Ising chain, with J₁, J₃, K, L and h

An infinite chain has spins σ = ±1. The energy is the sum over i of w = J₁σᵢ₋₁σᵢ + J₃σᵢ₋₃σᵢ + Kσᵢ₋₂σᵢ₋₁σᵢ + Lσᵢ₋₃σᵢ₋₂σᵢ₋₁σᵢ − hσᵢ. Bound the least energy per site, E₀, over all sequences, for (J₁, J₃, K, L, h) = (1, 5, 2, 3, 2), (1, 3, −5, 5, 4) and (−3, 3, −1, 3, 5).

A sequence is a walk v → v′ on 8 states, the last three symbols, and w(x) is the cost of appending x. For any function u, u(v′) − u(v) telescopes, so E₀ ≥ min [w + u(v′) − u(v)] over all steps. Any cycle's mean cost is an upper bound, and the best u reaches the minimum mean cycle.

For (1, 5, 2, 3, 2), no step is cheaper than appending − to +++, so E₀ ≥ −1 − 5 − 2 − 3 + 2 = −9. Let fₖ(v) = min [w + fₖ₋₁(v′)], with f₀ = 0, be the least cost of k steps from v.

v | w(+) | w(−) | f₁ | f₂ | f₃ | f₄ | f₅
+++ | 9 | −9 | −9 | −12 | −13 | −22 | −29
++− | −3 | 3 | −3 | −4 | −13 | −20 | −25
+−+ | −1 | 1 | −1 | −8 | −17 | −20 | −23
+−− | 7 | −7 | −7 | −16 | −21 | −28 | −37
−++ | −7 | 7 | −7 | −16 | −19 | −20 | −29
−+− | −7 | 7 | −7 | −8 | −15 | −24 | −27
−−+ | −5 | 5 | −5 | −12 | −21 | −24 | −25
−−− | −9 | 9 | −9 | −14 | −21 | −30 | −33

Cutting the walk into free pieces of k steps gives E₀ ≥ min fₖ/k = −9, −8, −7, −15/2, −37/5. Karp's algorithm finds the cycle (+++−−−), which gives E₀ ≤ −17/3, leaving gaps of 23%, 16%, 9.1%, 13%, 12%. Gaps are relative to the full range of the energy per site, from the minimum to the maximum mean cycle, 44/3. Take u = min [fₖ + (17/3)k] over k = 0 to 5. Then no excess Δ = w + u(v′) − u(v) + 17/3 is negative:

v | u | Δ(+) | Δ(−)
+++ | −10/3 | 44/3 | 0
++− | 0 | 8/3 | 0
+−+ | 0 | 0 | 16/3
+−− | −26/3 | 52/3 | 0
−++ | −14/3 | 0 | 52/3
−+− | −4/3 | 0 | 16/3
−−+ | −4 | 0 | 40/3
−−− | −22/3 | 0 | 44/3

Δ vanishes along −−− → −−+ → −++ → +++ → ++− → +−− → −−−, which repeats (+++−−−), so E₀ = (J₁ − 3J₃ − L)/3 = −17/3. No other cycle ties. A cheapest fault, …(+++−−−) +++−+++−−− (+++−−−)…, pays 8/3 on ++− → +−+. Now vary K alone. As E₀ is concave, certificates at the crossings and limits (not shown) prove the whole table.

a ground state | E₀ | range
(+−−) | (13 + 3K)/3 | K ≤ −38/3
(+−−−) | (K − 4)/2 | −38/3 ≤ K ≤ −22/3
(+++−−−) | −17/3 | −22/3 ≤ K ≤ 10/3
(+++−) | (−8 − K)/2 | 10/3 ≤ K ≤ 14
(++−) | 3 − K | K ≥ 14

For (1, 3, −5, 5, 4), no step is cheaper than appending + to −−−, so E₀ ≥ −1 − 3 − 5 − 5 − 4 = −18.

v | w(+) | w(−) | f₁ | f₂ | f₃ | f₄ | f₅
+++ | 0 | 0 | 0 | −2 | −2 | −18 | −18
++− | −2 | 2 | −2 | −2 | −18 | −18 | −26
+−+ | 0 | 0 | 0 | −16 | −16 | −18 | −22
+−− | −2 | 2 | −2 | −16 | −20 | −28 | −28
−++ | −16 | 16 | −16 | −16 | −18 | −18 | −34
−+− | 2 | −2 | −2 | −4 | −18 | −22 | −30
−−+ | 4 | −4 | −4 | −12 | −12 | −22 | −26
−−− | −18 | 18 | −18 | −22 | −30 | −30 | −40

So E₀ ≥ min fₖ/k = −18, −11, −10, −15/2, −8. Karp's algorithm finds the cycle (+−−−), which gives E₀ ≤ −11/2, leaving gaps of 53%, 23%, 19%, 8.5%, 11%. Gaps are relative to the full range, 47/2. Take u = min [fₖ + (11/2)k] over k = 0 to 5. Then no excess Δ = w + u(v′) − u(v) + 11/2 is negative:

v | u | Δ(+) | Δ(−)
+++ | 0 | 11/2 | 4
++− | −3/2 | 0 | 3
+−+ | −5 | 0 | 8
+−− | −6 | 17/2 | 0
−++ | −21/2 | 0 | 61/2
−+− | −5/2 | 5 | 0
−−+ | −1 | 0 | 0
−−− | −27/2 | 0 | 47/2

Δ vanishes along −−− → −−+ → −+− → +−− → −−−, which repeats (+−−−), so E₀ = (K − 2L + h)/2 = −11/2. No other cycle ties. A cheapest fault, …(+−−−) +++−−− (+−−−)…, pays 4 on +++ → ++− and 3 on ++− → +−−, or 7 in all. Now vary h ≥ 0 alone.

a ground state | E₀ | range
(+−−−) | (h − 15)/2 | 0 ≤ h ≤ 5
(+++−) | (−5 − h)/2 | 5 ≤ h ≤ 13
(+) | 4 − h | h ≥ 13

For (−3, 3, −1, 3, 5), no step is cheaper than appending + to −++, so E₀ ≥ −3 − 3 − 1 − 3 − 5 = −15.

v | w(+) | w(−) | f₁ | f₂ | f₃ | f₄
+++ | −3 | 3 | −3 | −6 | −9 | −20
++− | −1 | 1 | −1 | −8 | −23 | −26
+−+ | −7 | 7 | −7 | −22 | −25 | −28
+−− | 3 | −3 | −3 | −12 | −19 | −34
−++ | −15 | 15 | −15 | −18 | −21 | −24
−+− | −1 | 1 | −1 | −8 | −23 | −26
−−+ | −7 | 7 | −7 | −22 | −25 | −28
−−− | −9 | 9 | −9 | −16 | −31 | −34

So E₀ ≥ min fₖ/k = −15, −11, −31/3, −17/2. Karp's algorithm finds the cycle (+++−), which gives E₀ ≤ −5, leaving gaps of 71%, 43%, 38%, 25%. Gaps are relative to the full range, 14. Take u = min [fₖ + 5k] over k = 0 to 4. Then no excess Δ = w + u(v′) − u(v) + 5 is negative:

v | u | Δ(+) | Δ(−)
+++ | 0 | 2 | 0
++− | −8 | 0 | 0
+−+ | −12 | 0 | 16
+−− | −14 | 10 | 0
−++ | −10 | 0 | 22
−+− | −8 | 0 | 0
−−+ | −12 | 0 | 16
−−− | −16 | 0 | 14

Δ vanishes along ++− → +−+ → −++ → +++ → ++−, which repeats (+++−), so E₀ = (−K − 2L − h)/2 = −5. Other cycles, such as (+++−−−), have no excess either. In all, 8 steps on 7 states lie on such cycles. The largest eigenvalue of their adjacency matrix is the root 1.1510 of x⁶ − x² − 1, whose logarithm, 0.141, is the residual entropy per site. Now vary K alone.

a ground state | E₀ | range
(+) | K − 2 | K ≤ −3
(+++−−−) | −5 | −3 ≤ K ≤ −1
(+++−) | (−11 − K)/2 | −1 ≤ K ≤ 41/3
(++−) | (4 − 3K)/3 | K ≥ 41/3